Is the CCSD density matrix that of any state? Dicyanoacetylene (C₄N₂) with C2–C3 at 2.1 Å, (6e, 6o)

The model geometry is linear, with these bond lengths in Å: C1–N1, C4–N2 1.15; C1–C2, C3–C4 1.36; C2–C3 1.22. From there C2–C3 is set to 2.1 Å, the pieces moving rigidly. H is the Coulomb Hamiltonian of 6 electrons in the 6 natural orbitals of a ¹Ag CASSCF/6-31G solution, with 16 inner orbitals (6 ag, 1 b₂g, 1 b₃g, 6 b₁u, 1 b₂u, 1 b₃u) kept full. This finite model is defined by its integrals in double precision, and its lower bounds say nothing about the continuum.

Orbitals (D2h labels; main atomic weights):
1 (ag): σ(C2–C3); C2/C3 2p 52%, C2/C3 2s 48%
2 (b₂u), 3 (b₃u): π(C2–C3); C2/C3 2p 91%, N 2p 9%
4 (b₂g), 5 (b₃g): π*(C2–C3); C2/C3 2p 89%, N 2p 11%
6 (b₁u): σ*(C2–C3); C2/C3 2s 56%, C2/C3 2p 40%

The determinant Φ with occupations |222000⟩ lies at −259.6344 hartree. E is H's lowest singlet eigenvalue, in millihartree (mEh) from there, and −E will be called the correlation energy. Which positivity conditions do the CCSD moments break, and does that take the CCSD energy below E?

Energy bounds are rounded outwards (lower ones down, upper ones up), and the Hartree–Fock, MP2, CCSD and CCSD(T) energies towards E. The bounds' gaps, and the percentages that follow, come from the printed numbers.

⟨H⟩ is linear in the one- and two-electron density matrices (the moments), so its minimum under conditions that every state obeys is a lower bound, here certified in interval arithmetic. The minimizing moments are called the optimum. With annihilators a, occupations n = a†a and their total N, ⟨B†B⟩ ≥ 0 for any linear combination B of monomials aa (D), a†a† (Q) or a†a (G). For aaa (T1) or a†aa (T2), the three-electron terms cancel in ⟨B†B + BB†⟩ ≥ 0. The moments are spin-invariant, and obey the sum rules ⟨X(N − 6)⟩ = ⟨XS_z⟩ = 0 for X = 1 or a†a.

Full CI (32 ¹Ag functions) gives a state Ψ with the leading weights |222000⟩ 0.393, |211110⟩ 0.124, |220200⟩ 0.112, |202020⟩ 0.112, |121101⟩ 0.051, |112011⟩ 0.051. Ψ proves E ≤ −328.90 and is numerically exact, so a lower bound's gap to that is its own slack. MP2, CCSD (iterated from the CISD amplitudes) and CCSD(T) are floating-point values for the same H, on the restricted Hartree–Fock solution that Φ relaxes to. Its HOMO–LUMO gap is 0.30 hartree. In mEh from Φ, it lies at 0.00, MP2 at −348.71, CCSD at −370.14 and CCSD(T) at −370.14.

The CCSD moments are symmetrized matrix elements between its left (Λ) and right states. They obey the sum rules and give its energy, but since the two states differ, squares need not be positive. Like the optima, they are uncertified. In this selection, n with no arrow counts both spins, and S is an orbital's spin.
rounded mean of | Ψ | CCSD | DQG+T1+T2 | DQG
n₁ | 1.727 | 1.457 | 1.731 | 1.754
n₂, n₃ | 1.390 | 0.820 | 1.411 | 1.397
n₄, n₅ | 0.604 | 1.195 | 0.579 | 0.581
n₆ | 0.285 | 0.513 | 0.289 | 0.290
a†₅↑a†₅↓a₂↓a₂↑ | −0.340 | −0.348 | −0.338 | −0.303
a†₆↑a†₆↓a₁↓a₁↑ | −0.221 | −0.311 | −0.219 | −0.223
a†₆↑a†₆↓a₂↓a₂↑ | −0.040 | 0.084 | −0.048 | −0.113
S₂·S₃ | −0.083 | −0.190 | −0.084 | −0.096
S₂·S₄ | −0.050 | −0.302 | −0.039 | −0.109

An eigenvalue is the least value of a condition's mean square over B with coefficients of norm 1. For the CCSD moments:
condition | eigenvalue | its operator B
D | −0.38 | 0.56 a₃↓a₂↑ + 0.56 a₃↑a₂↓ + 0.43 a₅↓a₄↑ + 0.43 a₅↑a₄↓
Q | −0.39 | 0.57 a†₄↑a†₅↓ + 0.57 a†₄↓a†₅↑ + 0.42 a†₂↑a†₃↓ + 0.42 a†₂↓a†₃↑
G | −0.92 | 0.32 n₂↑ + 0.32 n₂↓ + 0.32 n₃↑ + 0.32 n₃↓ − 0.32 n₄↑ + …
T1 | −0.55 | 0.91 a₆↑a₅↑a₄↑ + 0.38 a₆↑a₃↑a₂↑ + 0.13 a₄↑a₂↑a₁↑ − 0.13 a₅↑a₃↑a₁↑
T2 | −1.1 | 0.33 n₃↑a₅↑ − 0.33 n₄↑a₅↑ + 0.33 n₂↑a₅↑ + 0.32 a†₄↑a₃↑a₂↑ − 0.32 n₄↓a₅↑ + …

CCSD violates D, for example on orbitals 2, 3 [π(C2–C3)] and 4, 5 [π*(C2–C3)]. Take B₁ = a₅↓a₄↑ and B₂ = a₃↓a₂↑.
rounded mean of | Ψ | CCSD
B₁†B₁ = n₄↑n₅↓ | 0.136 | 0.178
B₂†B₂ = n₂↑n₃↓ | 0.528 | −0.002
B₁†B₂ = a†₄↑a†₅↓a₃↓a₂↑ | −0.204 | −0.364
The last column's −0.002 for B₂ is already impossible, and the cross term makes it worse. For B = B₁ + B₂, ⟨B†B⟩ = 0.178 − 0.002 − 2×0.364 = −0.552, against 0.256 in Ψ.

CCSD violates Q, for example on orbitals 2, 3 [π(C2–C3)] and 4, 5 [π*(C2–C3)]. Take B₁ = a†₂↑a†₃↓ and B₂ = a†₄↑a†₅↓.
rounded mean of | Ψ | CCSD
B₁†B₁ = (1−n₂↑)(1−n₃↓) = 1 − n₂↑ − n₃↓ + n₂↑n₃↓ | 0.137 | 0.178
B₂†B₂ = (1−n₄↑)(1−n₅↓) = 1 − n₄↑ − n₅↓ + n₄↑n₅↓ | 0.532 | −0.017
B₁†B₂ = a₃↓a₂↑a†₄↑a†₅↓ = a†₄↑a†₅↓a₃↓a₂↑ | −0.204 | −0.364
The last column's −0.017 for B₂ is already impossible, and the cross term makes it worse. For B = B₁ + B₂, ⟨B†B⟩ = 0.178 − 0.017 − 2×0.364 = −0.567, against 0.261 in Ψ.

CCSD violates G, for example on orbitals 2, 3 [π(C2–C3)] and 4, 5 [π*(C2–C3)]. Take B₁ = a†₂↑a₄↑ and B₂ = a†₅↓a₃↓.
rounded mean of | Ψ | CCSD
B₁†B₁ = (1−n₂↑)n₄↑ = n₄↑ − n₂↑n₄↑ | 0.126 | 0.214
B₂†B₂ = n₃↓(1−n₅↓) = n₃↓ − n₃↓n₅↓ | 0.519 | 0.027
B₁†B₂ = a†₄↑a₂↑a†₅↓a₃↓ = a†₄↑a†₅↓a₃↓a₂↑ | −0.204 | −0.364
In the last column the cross term's size exceeds the Cauchy–Schwarz limit √(0.214×0.027) = 0.076. For B = B₁ + B₂, ⟨B†B⟩ = 0.214 + 0.027 − 2×0.364 = −0.487, against 0.237 in Ψ.

CCSD violates T1, for example on orbitals 1 [σ(C2–C3)] and 2, 3 [π(C2–C3)]. For B = a₃↑a₂↑a₁↑ (braces are anticommutators), {B†, B} = n₁↑n₂↑n₃↑ + (1−n₁↑)(1−n₂↑)(1−n₃↑) = 1 − n₁↑ − n₂↑ − n₃↑ + n₁↑n₂↑ + n₁↑n₃↑ + n₂↑n₃↑ has the mean 0.410 in Ψ, but −0.361 in CCSD.

CCSD violates T2, for example on orbitals 1 [σ(C2–C3)], 2 [π(C2–C3)] and 4 [π*(C2–C3)]. For B = a†₄↓a₂↑a₁↑, {B†, B} = n₁↑n₂↑(1−n₄↓) + (1−n₁↑)(1−n₂↑)n₄↓ = n₄↓ + n₁↑n₂↑ − n₁↑n₄↓ − n₂↑n₄↓ has the mean 0.434 in Ψ, but −0.420 in CCSD.

The lower bounds L are:
conditions | L | gap over −E | seconds
DQ | −1602.90 | 387% | 0.02
DQG | −343.45 | 4.4% | 0.04
DQG+T1 | −335.60 | 2.0% | 0.1
DQG+T1+T2 | −331.19 | 0.70% | 0.2
Each comes with an identity ⟨H⟩ − L = a sum of squares, which holds for any moments that obey the sum rules. Split by condition, the certificates found give, in mEh:
certificate | moments | D | Q | G | T1 | T2 | rounding | ⟨H⟩ − L
DQ | Ψ | 645.44 | 628.55 | – | – | – | 0.01 | 1274.00
DQ | CCSD | 633.35 | 599.39 | – | – | – | 0.02 | 1232.76
DQG | Ψ | 2.96 | 2.08 | 9.50 | – | – | 0.01 | 14.55
DQG | CCSD | −25.25 | −3.67 | 2.22 | – | – | 0.01 | −26.69
DQG+T1 | Ψ | 0.41 | 0.93 | 2.71 | 2.63 | – | 0.02 | 6.70
DQG+T1 | CCSD | −11.67 | −27.44 | −7.07 | 11.62 | – | 0.02 | −34.54
DQG+T1+T2 | Ψ | 0.36 | 0.38 | 0.75 | 0.07 | 0.73 | 0.00 | 2.29
DQG+T1+T2 | CCSD | −14.20 | −12.10 | −14.71 | −0.56 | 2.61 | 0.01 | −38.95

DQG already shows that CCSD is below E, and DQG+T1+T2 puts it at least 38.95 mEh below (about 12% of −E). The most negative term of the DQG certificate is from D. DQG already shows that CCSD(T) is below E, and DQG+T1+T2 puts it at least 38.95 mEh below (about 12% of −E). DQG already shows that MP2 is below E, and DQG+T1+T2 puts it at least 17.52 mEh below (about 5.3% of −E).